Bounds on He₃H₂⁶⁺ (line, R = 1.5 bohr) carried over from other molecules

Two electrons move in the continuum around fixed nuclei: He(1), He(2), He(3), H(1) and H(2) lie on a line in that order, with spacing R, where R = 1.5. In atomic units Ĥ = h₁ + h₂ + 1/r₁₂, with h = −∇²/2 − 2/r_He(1) − 2/r_He(2) − 2/r_He(3) − 1/r_H(1) − 1/r_H(2). Energies omit the nuclear repulsion, 1/1.5 + 2/1.5 + 2·4/1.5 + 2·2/3 + 4/3 + 2·2/4.5 + 2/6 ≈ 11.222. The point group is C∞v, of whose rotations about the z axis only multiples of 45° are used to sort the states. How well do certified results for other charges and sizes bound the energy E of its lowest singlet and triplet, with no new integral?

Bounds are rounded outwards (lower ones down, upper ones up), with L/κ and its weighted sum rounded down and the cost of missing charge up. Percentages come from the printed numbers.

Let another molecule have the certified lower bound L, and fit on some of these centres when enlarged κ times. Scaling gives κT − ΣZ/r + 1/r₁₂ ≥ L/κ with its charges Z, where T is the kinetic energy. From a library of solved molecules of comparable charge and size, a linear program picks some, with weights w that use no more repulsion than Ĥ has (Σw ≤ 1), and leave a share t = 1 − Σwκ ≥ 0 of T. If charges totalling z are missing once w is rounded down, they and tT are bounded like a hydrogenic atom, which costs z²/t for singlets and 5z²/(8t) for triplets. Then E is at least Σ wL/κ less that cost. Each row names a molecule, its charges and the centres that it is put on, and κ is the first two centres' distance here over that in the molecule (rounded up if irrational).

singlets of diatomics | L | κ | Z at He(1) | Z at He(2) | Z at He(3) | Z at H(1) | Z at H(2) | L/κ | w
Be₂⁶⁺ (4, 4) on He(1), He(3) | −18.805 | 3/2.5 = 1.2 | 4 | 0 | 4 | 0 | 0 | −15.671 | 0.125
Be₂⁶⁺ (4, 4) on He(2), H(1) | −18.805 | 3/2.5 = 1.2 | 0 | 4 | 0 | 4 | 0 | −15.671 | 0.125
Be₂⁶⁺ (4, 4) on He(3), H(2) | −18.805 | 3/2.5 = 1.2 | 0 | 0 | 4 | 0 | 4 | −15.671 | 0.25
C₂¹⁰⁺ (6, 6) on He(1), He(2) | −44.857 | 1.5/1.25 = 1.2 | 6 | 6 | 0 | 0 | 0 | −37.381 | 0.25
C₂¹⁰⁺ (6, 6) on He(3), H(1) | −44.857 | 1.5/1.25 = 1.2 | 0 | 0 | 6 | 6 | 0 | −37.381 | 1/12
weighted sum |  | 1 | 2 | 2 | 2 | 1 | 1 | −20.2959 | 5/6

No charge is missing, so E ≥ −20.2959.

singlets of up to four centres | L | κ | Z at He(1) | Z at He(2) | Z at He(3) | Z at H(1) | Z at H(2) | L/κ | w
He₃⁴⁺ (2, 2, 2) on He(1), He(2), He(3) | −7.305 | 1.5/2 = 0.75 | 2 | 2 | 2 | 0 | 0 | −9.740 | 0.347
Be₃¹⁰⁺ (4, 4, 4) on He(1), He(3), H(2) | −27.140 | 3/1.25 = 2.4 | 4 | 0 | 4 | 0 | 4 | −11.309 | 0.083
Li₃He⁹⁺ (3, 3, 2, 3) on He(1), He(2), H(1), H(2) | −18.365 | 1.5/1 = 1.5 | 3 | 3 | 0 | 2 | 3 | −12.244 | 0.111
He₃H⁵⁺ (2, 2, 1, 2) on He(2), He(3), H(1), H(2) | −6.536 | 1.5/2.5 = 0.6 | 0 | 2 | 2 | 1 | 2 | −10.894 | 0.083
He₄⁶⁺ (2, 2, 2, 2) on He(1), He(2), He(3), H(1) | −8.660 | 1.5/2 = 0.75 | 2 | 2 | 2 | 2 | 0 | −11.547 | 0.319
Li₃H⁸⁺ (3, 3, 1, 3) on He(2), He(3), H(1), H(2) | −19.034 | 1.5/1 = 1.5 | 0 | 3 | 3 | 1 | 3 | −12.690 | 0.055
weighted sum |  | 0.9975 | 1.997 | 1.996 | 1.995 | 0.998 | 0.996 | −10.9632 | 0.998

With z = 0.003 + 0.004 + 0.005 + 0.002 + 0.004 and t = 0.0025, E ≥ −10.9632 − 0.1296 = −11.0928.

singlets of up to five centres | L | κ | Z at He(1) | Z at He(2) | Z at He(3) | Z at H(1) | Z at H(2) | L/κ | w
He₃⁴⁺ (2, 2, 2) on He(1), He(2), He(3) | −7.305 | 1.5/2 = 0.75 | 2 | 2 | 2 | 0 | 0 | −9.740 | 5/22
He₄⁶⁺ (2, 2, 2, 2) on He(1), He(2), He(3), H(1) | −8.660 | 1.5/2 = 0.75 | 2 | 2 | 2 | 2 | 0 | −11.547 | 3/22
Li₃He⁹⁺ (3, 3, 3, 2) on He(1), He(2), He(3), H(1) | −22.412 | 1.5/1 = 1.5 | 3 | 3 | 3 | 2 | 0 | −14.942 | 1/11
H₅³⁺ (1, 1, 1, 1, 1) on He(1), He(2), He(3), H(1), H(2) | −2.800 | 1.5/3 = 0.5 | 1 | 1 | 1 | 1 | 1 | −5.600 | 1/11
He₄H⁷⁺ (2, 2, 2, 1, 2) on He(1), He(2), He(3), H(1), H(2) | −11.787 | 1.5/1.25 = 1.2 | 2 | 2 | 2 | 1 | 2 | −9.823 | 5/11
weighted sum |  | 1 | 2 | 2 | 2 | 1 | 1 | −10.1207 | 1

No charge is missing, so E ≥ −10.1207. From above, the library's best singlet trial function for this shape, that of He₄H⁷⁺ (2, 2, 2, 1, 2) on He(1), He(2), He(3), H(1), H(2), with κ = 1.2, has T ≤ 3.893, 1/r₁₂ ≤ 0.864 and Σ1/r ≥ 1.470 at He(1), 2.932 at He(2), 2.649 at He(3), 1.137 at H(1) and 0.649 at H(2), so E ≤ 3.893/1.2² + (0.864 − 2·1.470 − 2·2.932 − 2·2.649 − 1.137 − 0.649)/1.2 ≤ −9.816.

triplets of diatomics | L | κ | Z at He(1) | Z at He(2) | Z at He(3) | Z at H(1) | Z at H(2) | L/κ | w
Be₂⁶⁺ (4, 4) on He(1), He(3) | −18.805 | 3/2.5 = 1.2 | 4 | 0 | 4 | 0 | 0 | −15.671 | 0.125
Be₂⁶⁺ (4, 4) on He(2), H(1) | −18.805 | 3/2.5 = 1.2 | 0 | 4 | 0 | 4 | 0 | −15.671 | 0.125
Be₂⁶⁺ (4, 4) on He(3), H(2) | −18.805 | 3/2.5 = 1.2 | 0 | 0 | 4 | 0 | 4 | −15.671 | 0.25
C₂¹⁰⁺ (6, 6) on He(1), He(2) | −44.837 | 1.5/1.25 = 1.2 | 6 | 6 | 0 | 0 | 0 | −37.365 | 0.25
C₂¹⁰⁺ (6, 6) on He(3), H(1) | −44.837 | 1.5/1.25 = 1.2 | 0 | 0 | 6 | 6 | 0 | −37.365 | 1/12
weighted sum |  | 1 | 2 | 2 | 2 | 1 | 1 | −20.2905 | 5/6

No charge is missing, so E ≥ −20.2905.

triplets of up to four centres | L | κ | Z at He(1) | Z at He(2) | Z at He(3) | Z at H(1) | Z at H(2) | L/κ | w
He₃⁴⁺ (2, 2, 2) on He(1), He(2), He(3) | −7.153 | 1.5/2 = 0.75 | 2 | 2 | 2 | 0 | 0 | −9.538 | 7/24
Be₃¹⁰⁺ (4, 4, 4) on He(1), He(3), H(2) | −26.610 | 3/1.25 = 2.4 | 4 | 0 | 4 | 0 | 4 | −11.088 | 1/12
Li₃H⁸⁺ (3, 3, 1, 3) on He(1), He(2), H(1), H(2) | −16.507 | 1.5/1 = 1.5 | 3 | 3 | 0 | 1 | 3 | −11.005 | 1/9
He₃H⁵⁺ (2, 2, 1, 2) on He(2), He(3), H(1), H(2) | −6.503 | 1.5/2.5 = 0.6 | 0 | 2 | 2 | 1 | 2 | −10.839 | 1/12
He₄⁶⁺ (2, 2, 2, 2) on He(1), He(2), He(3), H(1) | −8.578 | 1.5/2 = 0.75 | 2 | 2 | 2 | 2 | 0 | −11.438 | 0.375
Li₃H⁸⁺ (3, 3, 1, 3) on He(2), He(3), H(1), H(2) | −17.992 | 1.5/1 = 1.5 | 0 | 3 | 3 | 1 | 3 | −11.995 | 1/18
weighted sum |  | 1 | 2 | 2 | 2 | 1 | 1 | −10.7876 | 1

No charge is missing, so E ≥ −10.7876.

triplets of up to five centres | L | κ | Z at He(1) | Z at He(2) | Z at He(3) | Z at H(1) | Z at H(2) | L/κ | w
He₃⁴⁺ (2, 2, 2) on He(1), He(2), He(3) | −7.153 | 1.5/2 = 0.75 | 2 | 2 | 2 | 0 | 0 | −9.538 | 5/22
He₄⁶⁺ (2, 2, 2, 2) on He(1), He(2), He(3), H(1) | −8.578 | 1.5/2 = 0.75 | 2 | 2 | 2 | 2 | 0 | −11.438 | 3/22
Li₃He⁹⁺ (3, 3, 3, 2) on He(1), He(2), He(3), H(1) | −21.552 | 1.5/1 = 1.5 | 3 | 3 | 3 | 2 | 0 | −14.368 | 1/11
H₅³⁺ (1, 1, 1, 1, 1) on He(1), He(2), He(3), H(1), H(2) | −2.789 | 1.5/3 = 0.5 | 1 | 1 | 1 | 1 | 1 | −5.578 | 1/11
He₄H⁷⁺ (2, 2, 2, 1, 2) on He(1), He(2), He(3), H(1), H(2) | −11.339 | 1.5/1.25 = 1.2 | 2 | 2 | 2 | 1 | 2 | −9.450 | 5/11
weighted sum |  | 1 | 2 | 2 | 2 | 1 | 1 | −9.8362 | 1

No charge is missing, so E ≥ −9.8362. From above, the library's best triplet trial function for this shape, that of He₄H⁷⁺ (2, 2, 2, 1, 2) on He(1), He(2), He(3), H(1), H(2), with κ = 1.2, has T ≤ 4.429, 1/r₁₂ ≤ 0.565 and Σ1/r ≥ 1.694 at He(1), 2.537 at He(2), 2.573 at He(3), 1.271 at H(1) and 0.723 at H(2), so E ≤ 4.429/1.2² + (0.565 − 2·1.694 − 2·2.537 − 2·2.573 − 1.271 − 0.723)/1.2 ≤ −9.455.

Solving this system directly shows the losses. In brackets is each bound's distance from the direct upper bound, relative to the ionization energy (the ion's ground energy, from a separate trial function, less this level's upper bound: −5.402 + 9.917 = 4.515 for ¹Σ⁺, −5.402 + 9.616 = 4.214 for ³Σ⁺):

spin | direct enclosure | direct, without electron repulsion | carried lower bounds | carried upper bound
singlet | [−9.918370, −9.917771] | −10.812 (20%) | −20.2959 (230%), −11.0928 (26%), −10.1207 (4.5%) | −9.816 (2.3%)
triplet | [−9.616539, −9.616141] | −10.164 (13%) | −20.2905 (253%), −10.7876 (28%), −9.8362 (5.2%) | −9.455 (3.8%)